How much frustration a ferromagnet on the square-kagome lattice with centred squares survives, J = (−0.5, J₂, −1)

Spins 1/2 sit on the infinite square-kagome lattice with centred squares. Its 2D cell has seven sites (A1 to A4, B1, B2, C), and B1(0,−1) is B1 shifted by (0,−1) cells. Each cell's 16 bonds form three symmetry classes:
class 1, J₁ = −0.5: A1–B1, A1–B2, A2–B1(0,−1), A2–B2(1,0), A3–B1(0,−1), A3–B2, A4–B1, A4–B2(1,0) (making a connected net)
class 2, J₂ > 0: A1–A3, A1–A4, A2–A3, A2–A4 (making squares)
class 3, J₃ = −1: A1–C, A2–C, A3–C, A4–C (spokes, making four-arm stars)
H = Σ J Sᵢ·Sⱼ counts each bond once, with ħ = 1. Bound J₂*, the largest J₂ at which the fully polarized state is a ground state.

Bounds are rounded outwards (lower ones down, upper ones up), and a tiny safety margin can shift even round values. Gaps come from the printed bounds.

Let p₁, p₂, p₃ average the singlet projector Π = 1/4 − S·S by class. A cell's energy exceeds the polarized state's by 4p₁ − 4J₂p₂ + 4p₃. Three spins obey aΠ₁₂ + bΠ₂₃ ≥ Π₁₃/(1/a + 1/b) for a, b > 0, like conductances in series. The path A1–C–A3 spans a class-2 bond. Sharing each ferromagnetic coupling among that path's symmetry copies gives 1/2 to each of its two class-3 bonds. So J₂* ≥ 1/(2 × 2) = 1/4.

To test a magnon, tilt the spins by small angles proportional to u = 1, 1, −1, −1, 0, 0, 0 on A1, A2, A3, A4, B1, B2, C, changing sign with each step along the second axis. A bond's Π is then proportional to (Δu)², and by class Σ(Δu)² is 8 × 1² = 8, 4 × 2² = 16 and 4 × 1² = 4. So J₂* ≤ (0.5 × 8 + 4)/16 = 1/2 = 0.5.

A search for compact bound states of two, three or four magnons found none that beats one magnon.

Spread the coefficients of 4p₁ − 4J₂p₂ + 4p₃ over a cluster to make an operator W, perhaps with added terms whose weights cancel over equivalent places. If W ≥ 0, then summing its symmetry copies shows that no state lies below the polarized one, so J₂* ≥ J₂. Here is one of 12 clusters tried with tuned weights, the best trade-off of bound and simplicity in its size range:
I, a triangle with three of its five neighbours: A1, A4, C, B1, B2, B2(1,0)
The table has the best J₂ at which a search by Newton's method certified each, to 0.001, with the number of free weights in brackets.
cluster | sites | equal weights | tuned weights | added pair terms | added four-site terms | gap relative to 0.500 | seconds
I | 6 | 0.374 | 0.499 (1) | 0.499 (2) | 0.499 (3) | 0.20% | 0.2

At J₂ = 0.49, number the sites of I from 1 to 6 and share out these weights evenly:
Π, class 1, total 4: 3.9 over 1–4, 2–4; 0.1 over 1–5, 2–6
Π, class 2, total −1.96: −1.96 over 1–2
Π, class 3, total 4: 4 over 1–3, 2–3
Interval Cholesky factorization proves W ≥ 0.0063 outside the polarized multiplet, where it vanishes, so J₂* ≥ 0.49. The table's 0.499 comes from a separate certificate at that J₂, with the weights tuned to seven decimals.

The best lower bound is the table's entry for I with tuned weights, whose certificate isn't printed. So 0.499 ≤ J₂* ≤ 0.500. The two sides are only 0.001 apart.